The dipole moment μ_z of hydrogen selenide from density matrices under an energy cap

Hydrogen selenide, H₂Se, lies in the yz plane, with z pointing from Se along the bisector of its two equal bonds. It has Se–H = 1.48 Å and ∠HSeH = 91°. Ĥ is the Coulomb Hamiltonian of 8 electrons (28 more are frozen) in 6 orbitals: 8a₁² 4b₂² 9a₁² 4b₁² of Hartree–Fock (RHF) in cc-pVDZ, and the 2 virtual combinations closest to the STO-3G space. Its rounded integrals define a finite-basis problem, not the continuum one. Energies are in mEh, with totals counted from E(RHF) = −2400.971 Eh. The Fock levels are 8a₁ −925 (77% on Se), 4b₂ −547 (53% on H), 9a₁ −474 (76% on Se), 4b₁ −356 (100% on Se), 5b₂ 288 (52% on Se) and 10a₁ 380 (54% on H). Percentages are uncertified weights of orbitals on sets of like atoms and, below, of vectors in excitations i → a of the RHF determinant (only the largest are listed).

ψ is the lowest of 37 ¹A₁ states (in C₂v), and A is the dipole moment μ_z, Σqz over all charges q, about the centre of nuclear charge (in D). Operators are projected on these states. Enclose ⟨A⟩ in ψ by semidefinite programs over the 135 elements of the one- and two-electron density matrices, given the electron number N, the spin S and an upper bound U on the energy. Bounds are rounded outwards. Widths are taken from the printed bounds; other table entries, intermediate steps and diagnostics use unrounded values.

The one-electron matrix of A has the rounded eigenvalues −5.14, −4.83, −2.27, 0.15, 0.57, 3.14, and the frozen electrons add 7.73. Filling the unrounded ones from either end with 4 pairs gives A₋ = −16.5 ≤ A ≤ A₊ = 11. Shell by shell, RHF gives 7.733 (frozen electrons) − 2×1.219 (8a₁) − 2×2.563 (4b₂) + 2×0.236 (9a₁) + 2×0.146 (4b₁) ≈ 0.93. Every state has ⟨O†O⟩ ≥ 0 for O ~ aa (D), a†a† (Q) and a†a (G), and ⟨O†O + OO†⟩ ≥ 0 for aaa (T1) and a†aa (T2). For O ~ a†a that keep its spin and spatial symmetry, the eigenstate ψ also obeys 4 Brillouin equations ⟨[Ĥ, O]⟩ = 0 (B) and, being the lowest, stability, ⟨[O†, [Ĥ, O]]⟩ ≥ 0 (St). So ⟨A⟩ lies between the extremes of A over all density matrices that pass these tests and have ⟨Ĥ⟩ ≤ U; no gap is needed. With U = −34.68, from full CI, verified dual solutions give these intervals, whose widths are in units of 0.110, the distance from RHF's 0.932 to the uncertified true 0.822:
conditions | largest block | seconds | energy ≥ | ⟨A⟩ | width
D and occupations ≤ 2 | 10 | 0.10 | −1957 | [−16.1, 10.8] | 240
DQ | 10 | 0.12 | −54 | [−0.8, 2.3] | 28
DQG | 14 | 0.22 | −35.9 | [0.43, 1.21] | 7.1
DQG + B | 14 | 0.21 | −35.9 | [0.76, 0.88] | 1.1
DQG + T1 + T2 | 72 | 2.2 | −34.694 | [0.782, 0.862] | 0.73
DQG + T1 + T2 + B | 72 | 2.2 | −34.694 | [0.816, 0.828] | 0.11

B removes 85% of the DQG width. It cannot raise the energy bound, since the relaxed set is closed under orbital rotations. T1 and T2 take the distance from that bound to U from 1.22 to 0.014, for which a square-root law predicts a width of 0.78×√(0.014/1.22) ≈ 0.084; it is 0.08. Keeping occupations between 0 and 2, DQG + B gives [0.74, 0.89] without D, [0.43, 0.93] without Q and [0.38, 0.98] without G.

On states of this N and S, with the squares O†O sorted by O's spin, the DQG certificates read, with rounded multipliers, A − 0.43 ⪰ 0.161(U − Ĥ) + squares, whose mean in ψ includes 50% from singlet G, 19% from triplet G and 18% from singlet Q; and 1.21 − A ⪰ 0.158(U − Ĥ) + squares, whose mean in ψ includes 51% from singlet G, 21% from triplet G and 14% from singlet Q. DQG's extreme one-electron density matrices (uncertified) differ most in:
element | of A | at the minimum | in ψ | at the maximum
4b₂–5b₂ | 2.66 | −0.036 | 0.0001 | 0.039
9a₁–10a₁ | 2.32 | −0.058 | −0.020 | 0.015
8a₁–10a₁ | 0.07 | 0.012 | 0.009 | 0.004
9a₁ | 0.24 | 1.973 | 1.976 | 1.978
The minimum has |⟨[Ĥ, O]⟩| = 64 for the rotation of 4b₂ into 5b₂, and a violated doublet T2 condition, led by a†(5b₂) a(10a₁) a(4b₂). The maximum has |⟨[Ĥ, O]⟩| = 65 for the rotation of 4b₂ into 5b₂, and a violated doublet T2 condition, led by a†(5b₂) a(10a₁) a(4b₂).

Looser caps give these intervals, beside the extremes over genuine states under the same cap:
cap U | all ¹A₁ states (uncertified) | DQG | DQG + B | DQG + B + St
none | – | [−16.5, 11.0] | [−12.6, 4.7] | [−8.2, 2.9]
0 (RHF) | [−1.3, 2.8] | [−1.4, 2.9] | [0.40, 1.10] | [0.40, 1.09]
−34.1 (CISD) | [0.55, 1.09] | [0.35, 1.29] | [0.74, 0.89] | [0.74, 0.89]
−34.68 (full CI) | [0.788, 0.857] | [0.43, 1.21] | [0.76, 0.88] | [0.76, 0.88]

Under the RHF and CISD caps, DQG + B gives a narrower interval than perfect knowledge of which density matrices belong to states would. With no cap, B and St leave 40% of DQG's interval, and B alone 63%. The RHF value, 0.9322, is first excluded by DQG + B, and DQG + T1 + T2 + B proves that correlation in this space lowers ⟨A⟩ by 0.104 to 0.117 D. ⟨A⟩ is positive, as DQG is the first to prove.